Young-diagram inequalities for an SU(3) strip with two sites, one triangle and one square per cell

For each n ∈ ℤ, the sites aₙ and bₙ have three states (colours), P swaps two sites, and

H = Σₙ [P(aₙ, bₙ) + P(bₙ, aₙ₊₁) + P(aₙ, aₙ₊₁) + 2 P(bₙ, bₙ₊₂)].

Bound the ground-state energy per cell, e, in exact rationals.

Bounds and percentage ranges are rounded outwards (lower ends down, upper ends up), but values after ≈ are rounded to the nearest. The gap and percentages come from the printed bounds.

Averaged over n, let x = ⟨P(aₙ, bₙ) + P(bₙ, aₙ₊₁)⟩/2, y = ⟨P(aₙ, aₙ₊₁)⟩ and z = ⟨P(bₙ, bₙ₊₂)⟩, so that e = 2x + y + 2z. A block here is two groups of sites, with one coupling inside each and one between them. The sum P(A) of all swaps in a group equals Σ(column − row) over the boxes of its Young diagram, which has at most three rows and is written by row lengths. The swaps across are P(A; B) = P(A ∪ B) − P(A) − P(B), and α⊗β → γ gives the diagrams of A, B and A ∪ B. A block's lowest level, averaged over its images under the lattice's symmetries, is a linear inequality on the means, and a linear program combines these.

Single bonds give x ≥ −1, y ≥ −1 and z ≥ −1, so e ≥ −2 − 1 − 2 = −5. Such blocks of three gain nothing in x, y and z alone.

Blocks of four sites:
- P(b₁, a₃; a₂, b₃) is least for [11]⊗[2] → [211], at −2 + 1 − 1 = −2, tied with [2]⊗[11] → [211] and [2]⊗[2] → [22], so 2x + y + z ≥ −2 (the last optimum had −4).
Then e = (2x + y + z) + z ≥ −2 − 1 = −3. An optimal point is x = 0, y = −1, z = −1. Such blocks of five or six gain nothing in x, y and z alone.

Bring in the uncoupled p = ⟨P(aₙ, aₙ₊₂)⟩, which must cancel in the end:
- P(b₁, a₃, a₄, b₅; b₃) is least for [22]⊗[1] → [221], at −2 − 0 = −2, tied with [31]⊗[1] → [311], so x + z ≥ −1.
- P(a₁, a₄; a₂, a₃) is least for [11]⊗[2] → [211], at −2 + 1 − 1 = −2, tied with [2]⊗[11] → [211] and [2]⊗[2] → [22], so y + p ≥ −1.
- 2P(a₁, a₃; a₂) − P(a₁, a₃) is least for [11]⊗[1] → [111], at 2(−3 + 1) − (−1) = −3, tied with [2]⊗[1] → [21], so 4y − p ≥ −3.
Then e = 2(x + z) + (1/5)(y + p) + (1/5)(4y − p) ≥ −2 − 1/5 − 3/5 = −14/5 = −2.8. An optimal point is x = 0, y = −4/5, z = −1, p = −1/5.

All two-group blocks of up to six among nine consecutive sites (ordered a₁, b₁, a₂, …), with 12 unknowns, stay at −14/5. The uncoupled p was picked with hindsight, by trying subsets of the means in this program's certificate.

From above, take products of antisymmetrized blocks. A swap is −1 inside one, and between blocks its mean is the chance of equal colours. Periods of 1, 2, 3 and 4 cells were searched.
- Single sites, repeated every three cells: give colour 1 to a₁, b₂, colour 2 to b₁, a₃ and colour 3 to a₂, b₃. Then x = 0, y = 0 and z = 0, so e ≤ 0.
- Pairs, repeated every three cells: antisymmetrize b₁b₃ in colours {1, 2} and a₂a₃ in colours {1, 2}; give colour 3 to a₁, b₂. Then x = (4×0 + 2×1/2)/6 = 1/6, y = (2×0 − 1)/3 = −1/3 and z = (−1 + 2×0)/3 = −1/3, so e ≤ −2/3 ≈ −0.6667.
- Up to three sites, repeated every three cells: antisymmetrize a₁b₁b₃ in a singlet and a₂b₂a₃ in a singlet. Then x = (−3×1 + 3×1/3)/6 = −1/3, y = (2×1/3 − 1)/3 = −1/9 and z = (−1 + 2×1/3)/3 = −1/9, so e ≤ −1.

Numerically, weighted clusters of 9 sites certify e ≥ −2.539 (1 s), and a matrix-product state of bond dimension 32 certifies e ≤ −2.000 (4 s). The gap between the rational bounds −14/5 and −1 is 1.80, about 49% of the best upper bound's depth below the infinite-temperature energy of 5/3. By the numerical bounds, the rational lower bound's own error is 14 to 45% of that gap.

The matrix-product state has x = −0.366, y = −0.475, z = −0.397 and p = 0.251 (uncertified).

With coupling J on the z bonds, e = 2x + y + Jz. Keep to coupled pairs. Other blocks then matter too:
- P(a₁, b₁, b₂, a₃; a₂) is least for [22]⊗[1] → [221], at −2 − 0 = −2, tied with [31]⊗[1] → [311], so x + y ≥ −1.
- 2P(a₁, a₂; b₁) − P(a₁, a₂) is least for [11]⊗[1] → [111], at 2(−3 + 1) − (−1) = −3, tied with [2]⊗[1] → [21], so 4x − y ≥ −3.

J | optimal x, y, z | e ≥
0 to 1 | −4/5, −1/5, −1/5 | −9/5 − (1/5)J
1 to 4 | 0, −1, −1 | −1 − J